Ternary alloy on the rectangular lattice: how to share the energy among clusters

The infinite rectangular lattice consists of the integer points (x, y), with metric R² = x² + 2y². Each site holds an atom X, Y or Z. An X or Y has the energy −μ, and a pair of them has V, labelled by its symmetry class and species. Z has no energy.

class | R² | example | pairs per site
1 | 1 | (0,0) to (1,0) | 1
2 | 2 | (0,0) to (0,1) | 1

Bound the ground-state energy per site, E₀, for (V₁_XX, V₁_YY, V₁_XY, V₂_XX, V₂_YY, V₂_XY, μ_X, μ_Y) = (5, 1, 3, 1, 2, −1, 4, 3), (−3, 2, −1, 2, −1, 1, 1, 2) and (5, −3, 4, −1, 4, 2, 5, 1).

With θ and P the fractions of sites and of ordered pairs that hold those species, the energy per site is E = V₁_XX P₁_XX + V₁_YY P₁_YY + 2V₁_XY P₁_XY + V₂_XX P₂_XX + V₂_YY P₂_YY + 2V₂_XY P₂_XY − μ_X θ_X − μ_Y θ_Y. If a cluster's energy ε averages to E over its symmetry images, then E₀ ≥ min ε. Equal shares divide each coefficient by the number of such terms in the cluster. Optimized shares, from a linear program, move weight between terms that are congruent under the lattice's symmetries. Consistent marginals also allow differences of congruent products that are not in H, which average to zero too. Every bound is checked exactly on all states. The clusters need not be nested, and a site's letter also stands for its value.

sites | cluster | terms in θ_X, θ_Y, P₁_XX, P₁_YY, P₁_XY, P₂_XX, P₂_YY, P₂_XY | states up to symmetry
4 | a (0,0), b (1,0), c (0,1), d (1,1) | 4, 4, 2, 2, 4, 2, 2, 4 | 27
5 | a (0,−1), b (−1,0), c (0,0), d (1,0), e (0,1) | 5, 5, 2, 2, 4, 2, 2, 4 | 108
6 | a (0,0), b (1,0), c (2,0), d (0,1), e (1,1), f (2,1) | 6, 6, 4, 4, 8, 3, 3, 6 | 216

The 4-site cluster can be checked by hand. The table below lists its states up to symmetry, with their sums of the terms in θ_X, θ_Y, P₁_XX, P₁_YY, P₁_XY, P₂_XX, P₂_YY, P₂_XY, and their energies.
For (5, 1, 3, 1, 2, −1, 4, 3), equal shares for (θ_X, θ_Y, P₁_XX, P₁_YY, P₁_XY, P₂_XX, P₂_YY, P₂_XY) are (−1, −3/4, 5/2, 1/2, 3/2, 1/2, 1, −1/2), which gives ε₁ ≥ −5/2.
For (−3, 2, −1, 2, −1, 1, 1, 2), equal shares are (−1/4, −1/2, −3/2, 1, −1/2, 1, −1/2, 1/2), which gives ε₂ ≥ −9/4.
For (5, −3, 4, −1, 4, 2, 5, 1), equal shares are (−5/4, −1/4, 5/2, −3/2, 2, −1/2, 2, 1), which gives ε₃ ≥ −3.

abcd | sums of its terms | 4ε₁ | 4ε₂ | 4ε₃
ZZZZ | 0, 0, 0, 0, 0, 0, 0, 0 | 0 | 0 | 0
ZZZX | 1, 0, 0, 0, 0, 0, 0, 0 | −4 | −1 | −5
ZZZY | 0, 1, 0, 0, 0, 0, 0, 0 | −3 | −2 | −1
ZZXX | 2, 0, 1, 0, 0, 0, 0, 0 | 2 | −8 | 0
ZZXY | 1, 1, 0, 0, 1, 0, 0, 0 | −1 | −5 | 2
ZZYY | 0, 2, 0, 1, 0, 0, 0, 0 | −4 | 0 | −8
ZXZX | 2, 0, 0, 0, 0, 1, 0, 0 | −6 | 2 | −12
ZXZY | 1, 1, 0, 0, 0, 0, 0, 1 | −9 | −1 | −2
ZXXZ | 2, 0, 0, 0, 0, 0, 0, 0 | −8 | −2 | −10
ZXXX | 3, 0, 1, 0, 0, 1, 0, 0 | 0 | −5 | −7
ZXXY | 2, 1, 0, 0, 1, 0, 0, 1 | −7 | −4 | 1
ZXYZ | 1, 1, 0, 0, 0, 0, 0, 0 | −7 | −3 | −6
ZXYX | 2, 1, 0, 0, 1, 1, 0, 0 | −3 | −2 | −5
ZXYY | 1, 2, 0, 1, 0, 0, 0, 1 | −10 | 1 | −9
ZYZY | 0, 2, 0, 0, 0, 0, 1, 0 | −2 | −6 | 6
ZYXX | 2, 1, 1, 0, 0, 0, 0, 1 | −3 | −8 | 3
ZYXY | 1, 2, 0, 0, 1, 0, 1, 0 | 0 | −9 | 9
ZYYZ | 0, 2, 0, 0, 0, 0, 0, 0 | −6 | −4 | −2
ZYYX | 1, 2, 0, 0, 1, 0, 0, 1 | −6 | −5 | 5
ZYYY | 0, 3, 0, 1, 0, 0, 1, 0 | −3 | −4 | −1
XXXX | 4, 0, 2, 0, 0, 2, 0, 0 | 8 | −8 | −4
XXXY | 3, 1, 1, 0, 1, 1, 0, 1 | 1 | −7 | 4
XXYY | 2, 2, 1, 1, 0, 0, 0, 2 | −6 | −4 | 0
XYXY | 2, 2, 0, 0, 2, 1, 1, 0 | 4 | −8 | 10
XYYX | 2, 2, 0, 0, 2, 0, 0, 2 | −6 | −6 | 12
XYYY | 1, 3, 0, 1, 1, 0, 1, 1 | −3 | −5 | 6
YYYY | 0, 4, 0, 2, 0, 0, 2, 0 | 0 | −4 | 0

For (5, 1, 3, 1, 2, −1, 4, 3), take species X where 2x + y ≡ 0 mod 4; species Z for 2; otherwise species Y (4-site cell). Its moments (θ_X, θ_Y, P₁_XX, P₁_YY, P₁_XY, P₂_XX, P₂_YY, P₂_XY) are (1/4, 1/2, 0, 1/2, 0, 0, 0, 1/4), so E₀ ≤ −5/2. The table gives a lowest state of each cluster under equal shares, and its lower bounds. Gaps, in brackets, are relative to the ordering energy (a uniformly random configuration’s energy minus this one’s), −8/9 + 5/2 = 29/18. An entry “same” repeats the bound to its left.

sites | lowest state | equal | optimized | marginals
4 | ZXYY | −5/2 | same | same
5 | XYYYX | −17/5 (56%) | −8/3 (10%) | −5/2
6 | XZXYZY | −3 (31%) | −5/2 | same

So E₀ = −5/2. On 5 sites equal shares pick XYYYX, which, averaged over the cluster's symmetries, gives ⟨bˣ⟩ = 0 but ⟨aˣ⟩ = 1 (aˣ is 1 if a holds X, and otherwise 0), although these are congruent. On 5 sites optimized shares still allow ZXZXZ (1/3), XYYYX (1/3) and YZXZY (1/3), which give ⟨aˣbʸ⟩ = 1/3 but ⟨aʸbˣ⟩ = 0.

For (−3, 2, −1, 2, −1, 1, 1, 2), take species X at (0,0); species Z at (0,1); otherwise species Y, with periods (2,0), (0,2) (4-site cell). Its moments are (1/4, 1/2, 0, 0, 1/4, 0, 1/2, 0), so E₀ ≤ −9/4. Gaps, in brackets, are relative to the ordering energy, −1 + 9/4 = 5/4.

sites | lowest state | equal | optimized | marginals
4 | ZYXY | −9/4 | same | same
5 | ZXXXZ | −18/5 (108%) | −7/3 (6.7%) | −9/4
6 | YZYYXY | −8/3 (33%) | −9/4 | same

So E₀ = −9/4.

For (5, −3, 4, −1, 4, 2, 5, 1), take species X where x ≡ 0 mod 2; otherwise species Z (2-site cell). Its moments are (1/2, 0, 0, 0, 0, 1/2, 0, 0), so E₀ ≤ −3. Gaps, in brackets, are relative to the ordering energy, −1/9 + 3 = 26/9.

sites | lowest state | equal | optimized | marginals
4 | ZXZX | −3 | same | same
5 | XZXZX | −4 (35%) | −10/3 (12%) | −3
6 | XZXXZX | −4 (35%) | −3 | same

So E₀ = −3.

The linear programs for the two largest clusters took 0.05 s on 5 sites and 0.09 s on 6 sites.